Borromean windows of AABC and its parts, in soft-core wells

Particles move in the three-dimensional continuum at zero total momentum, with H = Σkᵢpᵢ² + gΣxᵢⱼ v(rᵢⱼ), p = −i∇ and v(r) = 6 exp(−(r/0.4)²) − exp(−r²). Here k = ħ²/2m is 1/5 for A, 1/10 for B and 1 for C, and x is 0 for AA, 1 for AB, 2.8 for AC and 1.8 for BC. Like particles are bosons. For AAB, AAC, ABC and AABC, numbered as written, bound the critical g above which H has negative spectrum. Which can be bound while none of their parts is?

Bounds are rounded outwards (lower ones down, upper ones up), which can only narrow a proved window. The table's ratios come from the printed bounds, and are also rounded outwards.

Counting nodes at zero energy shows that p² + gv first binds at g₀ ∈ [4.928, 4.9281]. So a pair binds at g₀(kᵢ + kⱼ)/x, which is in [1.478, 1.479] for AB, [2.112, 2.113] for AC and [3.011, 3.012] for BC.
If the kinetic energy T is at least Σaᵢⱼpᵢⱼ², with each pᵢⱼ conjugate to rᵢⱼ, then H ≥ 0 for g ≤ g₀ min(a/x). The naive shares (kᵢ + kⱼ)/(number of bodies − 1) drop each pair's overall motion, and Hall and Post's (kᵢ + kⱼ)(mᵢ + mⱼ)/Σm do not. Better still, take a simplex with squared edges Dᵢⱼ, put (Dⱼₗ − Dᵢₗ)/2Dᵢⱼ of each spectator's pₗ into pᵢⱼ, match T whenever pᵢ = −pⱼ and the rest vanish, and tune D until a is nearly proportional to x. Shares and their equations are exact rationals, used unrounded, and decimals of a/x are rounded down. In the other direction, a trial state has negative energy above g = ⟨T⟩/⟨−Σxv⟩.

AAB. For AB, the naive a/x = 3/20 gives 0.739, and Hall and Post's 9/40 gives 1.108. Edges D₁₂ = 43 and D₁₃ = 26 give p₁₂ = (p₁ − p₂)/2 and p₁₃ = (p₁ − p₃)/2 − (17/52)p₂. Matching needs
a₁₂ + 1.3676 a₁₃ ≈ 0.4
(1/4) a₁₂ + 1.0300 a₁₃ ≈ 0.3
so T ≈ 0.002472 p₁₂² + 0.2907 (p₁₃² + p₂₃²). Now a/x ≥ 0.2906, and nothing binds up to 1.432.

AAC. For AC, the naive a/x = 3/14 gives 1.056, and Hall and Post's 0.2337 gives 1.151. Edges D₁₂ = 24 and D₁₃ = 26 give p₁₂ = (p₁ − p₂)/2 and p₁₃ = (p₁ − p₃)/2 + (1/26)p₂. Matching needs
a₁₂ + 0.4260 a₁₃ ≈ 0.4
(1/4) a₁₂ + 1.2899 a₁₃ ≈ 1.2
so T = 0.004 p₁₂² + 0.9295 (p₁₃² + p₂₃²). Now a/x ≥ 0.3319, and nothing binds up to 1.635.

ABC. For AB, AC and BC, the naive a/x = (3/20, 3/14, 11/36) gives 0.739, and Hall and Post's (9/32, 0.1607, 0.4201) gives 0.791. Edges D₁₂ = 20, D₁₃ = 69 and D₂₃ = 68 give p₁₂ = (p₁ − p₂)/2 − (1/40)p₃, p₁₃ = (p₁ − p₃)/2 + (8/23)p₂ and p₂₃ = (p₂ − p₃)/2 + (49/136)p₁. Matching needs
a₁₂ + 0.0232 a₁₃ + 0.0195 a₂₃ ≈ 0.3
0.2756 a₁₂ + a₁₃ + 0.7401 a₂₃ ≈ 1.2
0.2256 a₁₂ + 0.7188 a₁₃ + a₂₃ ≈ 1.1
so T ≈ 0.2728 p₁₂² + 0.7612 p₁₃² + 0.4913 p₂₃². Now a/x ≥ (0.2727, 0.2718, 0.2729), and nothing binds up to 1.339.

AABC. For AB, AC and BC, the naive a/x = (1/10, 1/7, 0.2037) gives 0.492, and Hall and Post's (3/14, 6/49, 0.3201) gives 0.603. Edges D₁₂ = 98, D₁₃ = 65, D₁₄ = 139 and D₃₄ = 126 give p₁₂ = (p₁ − p₂)/2, p₁₃ = (p₁ − p₃)/2 − (33/130)p₂ − (1/10)p₄, p₁₄ = (p₁ − p₄)/2 + (41/278)p₂ + (61/278)p₃ and p₃₄ = (p₃ − p₄)/2 + (37/126)(p₁ + p₂). Matching needs
a₁₂ + 1.1366 a₁₃ + 0.2485 a₁₄ ≈ 0.4
(1/4) a₁₂ + 1.0606 a₁₃ + 0.0839 a₁₄ + 0.0426 a₃₄ ≈ 0.3
(1/4) a₁₂ + 0.3837 a₁₃ + 1.4192 a₁₄ + 0.6299 a₃₄ ≈ 1.2
(8/25) a₁₃ + 1.0351 a₁₄ + a₃₄ ≈ 1.1
so T ≈ 0.0001749 p₁₂² + 0.2186 (p₁₃² + p₂₃²) + 0.6091 (p₁₄² + p₂₄²) + 0.3996 p₃₄². Now a/x ≥ (0.2185, 0.2175, 0.2219), and nothing binds up to 1.071.

Sums of correlated Gaussians (their number and time in brackets) give upper bounds. A cluster also has negative spectrum once any part of it does, which gives the better upper bound 1.479 for AAB (from AB) and 1.479 for ABC (from AB). The last column is the critical g relative to the g at which one of the cluster's pairs first binds, so it is at most 1.
cluster | critical g ≥ | ≤, small basis | ≤, large basis | ratio
AAB | 1.432 | 1.506 (8, 0.1 s) | 1.480 (32, 1.2 s) | [0.968, 1.000]
AAC | 1.635 | 1.929 (8, 0.2 s) | 1.918 (32, 1.3 s) | [0.773, 0.909]
ABC | 1.339 | 1.514 (8, 0.1 s) | 1.488 (32, 0.6 s) | [0.905, 1.000]
AABC | 1.071 | 1.430 (10, 0.3 s) | 1.389 (48, 3.4 s) | [0.724, 0.940]
For AAB no window below the pair's 1.478 is proved. AAC is bound with no bound part for 1.918 < g ≤ 2.112. For ABC no window below the pair's 1.478 is proved. AABC has negative spectrum before any pair does, but ABC is only excluded up to 1.339, so which of them binds first is undecided.